Cutting the cation of coronene into fragments: lower bounds in the extended Hubbard model

The neutral parent is C₂₄H₁₂, with the SMILES c1cc2ccc3ccc4ccc5ccc6ccc1c1c2c3c4c5c61. Its 24 carbons, numbered in that order, have one π orbital each, and the 30 bonds are 1–2–…–24, 1–18, 3–20, 6–21, 9–22, 12–23, 15–24 and 19–24. The Hamiltonian is H = −t Σ hᵢⱼ + U Σ nᵢ↑nᵢ↓ + V Σ (nᵢ − 1)(nⱼ − 1), where hᵢⱼ = Σσ (c†ᵢσ cⱼσ + h.c.) hops along a bond. Here t = 1, U = 12 and V = 1.5 on the bonds, so energies are in units of t.

We bound E₀, the lowest energy of this finite lattice model with 23 π electrons, using interacting pieces of at most six atoms.

Bounds are rounded outwards (lower ones down, upper ones up, after a tiny safety margin that can shift even round values). Gaps and percentages come from the printed numbers.

From above, the best determinant found gives −6.840 and a matrix-product state of bond dimension 300 gives E₀ ≤ −9.154, with a hopping energy of −15.3. For a lower bound, put xᵢ = nᵢ − 1 and qᵢ = xᵢ²/2. Since Σxᵢ = −1, the on-site terms equal 12Σqᵢ − 6, and any multiple μ(Σxᵢ + 1) can be subtracted. If H is cut into pieces, E₀ is at least the sum of their lowest eigenvalues, each taken over all electron numbers N and spins S (Anderson's bound).

Start with the hexagons. Each term is shared equally among those of the seven pieces that contain it. Here μ = −4.2, which leaves a constant of −1.8. Like pieces share a row.

piece | how many | N, S | energy ≥
−(h₁₂ + h₁,₁₈ + h₂₃) − 0.5(h₃,₂₀ + h₁₈,₁₉ + h₁₉,₂₀) + 12(q₁ + q₂) + 6(q₃ + q₁₈) + 4(q₁₉ + q₂₀) + 4.2(x₁ + x₂) + 2.1(x₃ + x₁₈) + 1.4(x₁₉ + x₂₀) + 1.5(x₁x₂ + x₁x₁₈ + x₂x₃) + 0.75(x₃x₂₀ + x₁₈x₁₉ + x₁₉x₂₀) | 6 | 6, 0 | −1.637
−0.5(h₁₉,₂₀ + h₁₉,₂₄ + h₂₀,₂₁ + h₂₁,₂₂ + h₂₂,₂₃ + h₂₃,₂₄) + 4(q₁₉ + q₂₀ + q₂₁ + q₂₂ + q₂₃ + q₂₄) + 1.4(x₁₉ + x₂₀ + x₂₁ + x₂₂ + x₂₃ + x₂₄) + 0.75(x₁₉x₂₀ + x₁₉x₂₄ + x₂₀x₂₁ + x₂₁x₂₂ + x₂₂x₂₃ + x₂₃x₂₄) | 1 | 5, 1/2 | −1.253

So E₀ ≥ −1.8 − 6×1.637 − 1.253 = −12.875. The pieces' ground states disagree: ⟨q₁₉⟩ is 0.046 in {1, 2, 3, 18, 19, 20} but 0.121 in {19, 20, 21, 22, 23, 24} (the symmetry-averaged trial state has 0.067). Moving a little of a term to the piece where it contributes the higher energy raises the sum.

The next table tunes the shares, then adds a free-electron piece that spans the whole graph (its minimum is −Σ|one-electron levels|), and then lets overlapping pieces trade terms Sᵢ·Sⱼ, xᵢxⱼ and longer hops that cancel in the sum. Each entry has its own tuned μ.

pieces | how many | atoms in each | equal | tuned | free piece | trades | gap/hopping energy | seconds
bonds | 30 | 2 | −29.64 | −29.43 | −25.34 | −25.34 | 106% | 0.3
stars (an atom and its neighbours) | 24 | 3–4 | −15.79 | −13.40 | −13.40 | −13.37 | 28% | 0.8
connected triples | 48 | 3 | −18.56 | −16.54 | −16.54 | −16.50 | 48% | 0.7
hexagons | 7 | 6 | −12.84 | −12.70 | −12.70 | −12.67 | 23% | 6.3
connected sets of four | 90 | 4 | −17.32 | −12.99 | −12.99 | −12.86 | 24% | 4.5
bonds with all their neighbours | 30 | 4–6 | −14.88 | −12.22 | −12.22 | −12.04 | 19% | 18

For the bonds with all their neighbours, the three steps remove 46%, 0% and 3% of the equal shares' gap.

Here is a whole certificate on the bonds with all their neighbours, with the shares from the column “tuned” rounded. Here μ = −3.63, which leaves a constant of −2.37. Copies are images under the symmetries of H. A piece's slack is its mean in the symmetry-averaged trial state less its bound.

piece | copies | N, S | energy ≥ | slack
−0.43h₁₂ − 0.64h₂₃ − 0.29h₃₄ − 0.28h₃,₂₀ + 2.15q₁ + 7.09q₂ + 5.13q₃ + 1.49q₄ + 0.83q₂₀ + 0.98x₁ + 1.8x₂ + 1.44x₃ + 0.58x₄ + 0.33x₂₀ + 0.7x₁x₂ + 0.9x₂x₃ + 0.6x₃x₄ + 0.26x₃x₂₀ | 12 | 4, 0 | −0.531 | 0.150
−0.14h₁₂ − 0.07(h₁,₁₈ + h₂₃) + 1.27(q₁ + q₂) + 0.11(q₃ + q₁₈) + 0.27(x₁ + x₂) + 0.05(x₃ + x₁₈) + 0.1x₁x₂ | 6 | 4, 0 | −0.096 | 0.024
0.01x₁₈ − 0.01x₁₉ | 6 | 2, 0 | −0.021 | 0.021
−0.22(h₃,₂₀ + h₆,₂₁) − 0.25(h₁₉,₂₀ + h₂₁,₂₂) − 0.5h₂₀,₂₁ + 0.76(q₃ + q₆) + 0.78(q₁₉ + q₂₂) + 4.39(q₂₀ + q₂₁) + 0.32(x₃ + x₆) + 0.33(x₁₉ + x₂₂) + 1.16(x₂₀ + x₂₁) + 0.49(x₃x₂₀ + x₆x₂₁) + 0.38(x₁₉x₂₀ + x₂₁x₂₂) + 0.74x₂₀x₂₁ | 6 | 5, 1/2 | −0.488 | 0.191

So E₀ ≥ −2.37 − 12×0.531 − 6×0.096 − 6×0.021 − 6×0.488 = −12.372. The slacks of all copies add up to 3.216, which is this certificate's gap up to rounding, and 56% of that lies in the piece on {1, 2, 3, 4, 20} and its images. The best entry in the table of all the cuts gives −12.04 ≤ E₀ ≤ −9.154.